Consistent marginals for the spin-(1, ½) Kitaev–Heisenberg bond-alternating chain with rhombic anisotropy

Each cell n ∈ ℤ has spins aₙ and bₙ of lengths 1 and ½ (ħ = 1), and

H = Σₙ [aₙ·bₙ + aˣₙbˣₙ − 0.5 [bₙ·aₙ₊₁ + (aˣₙ)² − (aʸₙ)²] + bᶻₙaᶻₙ₊₁].

Bound the ground-state energy per cell, e, by requiring a cluster's density matrix to look translation invariant.

Gaps and percentages come from the printed, rounded numbers, unless stated otherwise.

On the consecutive sites a₁, b₁, a₂, sharing each term equally among its copies gives

K = a₁·b₁ + aˣ₁bˣ₁ − (1/2) b₁·a₂ + bᶻ₁aᶻ₂ − (1/4) [(aˣ₁)² − (aʸ₁)² + (aˣ₂)² − (aʸ₂)²],

whose translates add up to H. The sectors of K begin at −1.8215 for even parity of the number of steps down from all spins up and −1.8215 for odd. So e ≥ −1.8215 (bounds are verified and rounded outwards). Averaged over translations, the true state has the same reduced density matrix (marginal) on a₁ and a₂, and minimizing ⟨K⟩ under that condition raises the bound to −1.7867. To see what matters, each row below requires one more operator to have the same mean on all its copies in the cluster. Each was picked for its gain and simplicity, from up to 13 tried at that step.

operator | copies' means in the previous optimal density matrix | e ≥ | part of the full gain so far
(aˣₙ)² − (aʸₙ)² | 0.40, 0.74 | −1.7887 | 94%
(aᶻₙ)² | 0.669, 0.620 | −1.7867 | 100%

The multipliers of these conditions add terms that cancel between translates. Rounded, they give the certificate

K′ = a₁·b₁ + aˣ₁bˣ₁ − 0.5 b₁·a₂ + bᶻ₁aᶻ₂ − 0.5 [(aˣ₁)² − (aʸ₁)²] + 0.1 (aᶻ₁)² − 0.1 (aᶻ₂)².

The sectors of K′ begin at −1.788305 for even parity and −1.788305 for odd. So e ≥ −1.7884. The last row's −1.7867 uses the multipliers before rounding, in a separate certificate.

On a₁…b₂, equal shares give −1.8143, and equal marginals on a₁b₁ and a₂b₂ give −1.7796.

operator | copies' means in the previous optimal density matrix | e ≥ | part of the full gain so far | lost if only this row is dropped (from unrounded values)
(aˣₙ)² − (aʸₙ)² | 0.67, 0.38 | −1.7852 | 84% | 7%
aʸₙbʸₙ | −0.160, −0.150 | −1.7833 | 89% | under 0.1%
(aᶻₙ)² | 0.668, 0.688 | −1.7820 | 93% | 11%
aˣₙbˣₙ | −0.426, −0.433 | −1.7796 | 100% | 7%

Rounded, the multipliers of these conditions give

K″ = 0.5 a₁·b₁ + 0.5 a₂·b₂ + 1.4 aˣ₁bˣ₁ − 0.4 aˣ₂bˣ₂ − 0.5 b₁·a₂ + bᶻ₁aᶻ₂ + 0.2 [(aˣ₁)² − (aʸ₁)²] − 0.7 [(aˣ₂)² − (aʸ₂)²] − 0.3 aʸ₁bʸ₁ + 0.3 aʸ₂bʸ₂ − 0.5 (aᶻ₁)² + 0.5 (aᶻ₂)².

The sectors of K″ begin at −1.7807 for even parity and −1.718 for odd. So e ≥ −1.7807. The last row's −1.7796 uses the multipliers before rounding, in a separate certificate.

Matrix-product states of bond dimension χ give e ≤ −1.7423 (χ = 2), −1.7441 (χ = 4) and −1.7442 (χ = 8 to 32). The best product state found has −1.5248, so the correlation energy is about 0.2194. The table's three lower bounds impose no condition, equal means for the terms of H, and equal marginals. The gap from the third to −1.7442 is given relative to the correlation energy.

best cluster tried of each length | states | no condition | terms of H | marginals | gap | time
a₁b₁a₂ | 18 | −1.8215 | −1.7887 | −1.7867 | 19% | 0.01 s
a₁…b₂ | 36 | −1.8143 | −1.784 | −1.7796 | 16% | 0.02 s
a₁…a₃ | 108 | −1.803 | −1.758 | −1.7526 | 3.8% | 0.05 s
a₁…b₃ | 216 | −1.765 | −1.7516 | −1.7470 | 1.3% | 0.2 s
b₁…b₄ | 432 | −1.795 | −1.7506 | −1.7468 | 1.2% | 2 s

Hence −1.7468 ≤ e ≤ −1.7442. The lower bound comes from the marginals on b₁…b₄, by a separate certificate that is not printed. On b₁…b₄, operators outside H close 59% of the gap left at −1.7506.

uncertified mean | optimum on 3 spins | on 7 | trial state
aₙ·bₙ | −0.795 | −0.798 | −0.798
aˣₙbˣₙ | −0.429 | −0.441 | −0.444
bₙ·aₙ₊₁ | 0.322 | 0.360 | 0.372
bᶻₙaᶻₙ₊₁ | −0.142 | −0.083 | −0.075
(aˣₙ)² − (aʸₙ)² | 0.520 | 0.488 | 0.482
(aᶻₙ)² | 0.672 | 0.641 | 0.631

The optimum has entropy 1.00 bits on a₁b₁a₂ but 1.26 on a₁, a drop that no translation-invariant state can have. On b₁…b₄ the drop is 0.26 bits.

With coefficient g on O = (aˣₙ)² − (aʸₙ)², equal marginals within a₁…b₃ and freshly optimized trial states with χ ≤ 16 give:

g | e ≥ | e ≤ | product state | gap | ⟨O⟩ at the optimum | in the trial state
−0.25 | −1.6345 | −1.6332 | −1.3812 | 0.52% | 0.410 | 0.404
−0.5 | −1.7470 | −1.7442 | −1.5248 | 1.3% | 0.488 | 0.482
−0.75 | −1.8774 | −1.8732 | −1.6800 | 2.2% | 0.553 | 0.548
−1 | −2.0228 | −2.0177 | −1.8463 | 3.0% | 0.609 | 0.606
−1.5 | −2.3508 | −2.3450 | −2.2077 | 4.2% | 0.699 | 0.699